A particle in a wavy disc with the harmonics 2 and 4

A hard wall follows (ρ cos t, ρ sin t), with ρ = 1 + 0.1 cos 2t − 0.05 cos 4t. Bound the lowest eigenvalue λ of the continuum −∇² inside.

Bounds, including those on the sums u and v, are rounded outwards (lower ones down, upper ones up). Percentages come from the printed bounds.

The area is 1.00625π, so Faber–Krahn gives λ ≥ 5.747. In polar coordinates, these two sums solve −∇²ψ = k²ψ exactly, for k = 2.41 and 2.47:

u = J₀(2.41r) + 0.32 J₂(2.41r) cos 2θ − 1.1 J₄(2.41r) cos 4θ + 3.6 J₆(2.41r) cos 6θ
v = J₀(2.47r) + 0.34 J₂(2.47r) cos 2θ − J₄(2.47r) cos 4θ + 3.1 J₆(2.47r) cos 6θ

Along the part of the wall that symmetry doesn't repeat, with each term rounded to four decimals and left out if that gives zero:

t | r | u on the wall | v on the wall
0° | 1.050 | −0.0634 + 0.1441 − 0.0845 + 0.0163 = 0.0125 | −0.0937 + 0.1558 − 0.0833 + 0.0160 = −0.0052
7.5° | 1.053 | −0.0673 + 0.1395 − 0.0739 + 0.0117 = 0.0100 | −0.0976 + 0.1508 − 0.0729 + 0.0115 = −0.0082
15° | 1.062 | −0.0770 + 0.1258 − 0.0438 = 0.0050 | −0.1072 + 0.1359 − 0.0432 = −0.0145
22.5° | 1.071 | −0.0875 + 0.1033 − 0.0128 = 0.0030 | −0.1175 + 0.1116 − 0.0126 = −0.0185
30° | 1.075 | −0.0924 + 0.0733 + 0.0457 − 0.0185 = 0.0081 | −0.1224 + 0.0791 + 0.0450 − 0.0183 = −0.0166
37.5° | 1.069 | −0.0858 + 0.0378 + 0.0777 − 0.0127 = 0.0170 | −0.1158 + 0.0408 + 0.0766 − 0.0125 = −0.0109
45° | 1.050 | −0.0634 + 0.0845 = 0.0211 | −0.0937 + 0.0833 = −0.0104
52.5° | 1.017 | −0.0242 − 0.0364 + 0.0659 + 0.0097 = 0.0150 | −0.0548 − 0.0394 + 0.0650 + 0.0095 = −0.0197
60° | 0.975 | 0.0289 − 0.0676 + 0.0329 + 0.0108 = 0.0050 | −0.0018 − 0.0735 + 0.0325 + 0.0106 = −0.0322
67.5° | 0.929 | 0.0885 − 0.0911 + 0.0058 = 0.0032 | 0.0581 − 0.0993 + 0.0058 = −0.0354
75° | 0.888 | 0.1434 − 0.1062 − 0.0238 = 0.0134 | 0.1135 − 0.1160 − 0.0236 = −0.0261
82.5° | 0.860 | 0.1821 − 0.1140 − 0.0368 − 0.0038 = 0.0275 | 0.1527 − 0.1247 − 0.0365 − 0.0037 = −0.0122
90° | 0.850 | 0.1960 − 0.1163 − 0.0407 − 0.0050 = 0.0340 | 0.1669 − 0.1273 − 0.0404 − 0.0049 = −0.0057

A fine grid with a bound on the second derivative proves u ≥ 0.0023 and v ≤ −0.0052 on the whole wall. As v(0) = 1, a nodal domain of v lies inside, so λ ≤ 2.47² = 6.1009. If u were negative somewhere inside, that nodal domain would have the level 2.41², and so by Faber–Krahn an area of at least 0.9957π. For r ≤ 0.15, |Jₘ(x)| ≤ (x/2)ᵐ/m! gives u ≥ J₀(0.3615) − 0.006 > 0. The remaining area 0.98375π is too small. So u is positive, and by Barta λ ≥ 2.41² = 5.8081. Linear programs for the coefficients, which must leave a margin for the gaps in the grid, give:

highest order | lower | upper | gap/upper | time
0 | 5.00 | 8.01 | 38% | 0.2 s
2 | 5.24 | 6.61 | 21% | 0.3 s
4 | 5.76 | 6.10 | 5.6% | 0.3 s
8 | 5.886 | 5.976 | 1.5% | 0.4 s
14 | 5.922 | 5.940 | 0.30% | 0.6 s
22 | 5.9293 | 5.9323 | 0.051% | 0.9 s
34 | 5.9302 | 5.9314 | 0.020% | 1.4 s

The best lower bound, 5.9302, beats Faber–Krahn by 3.2%.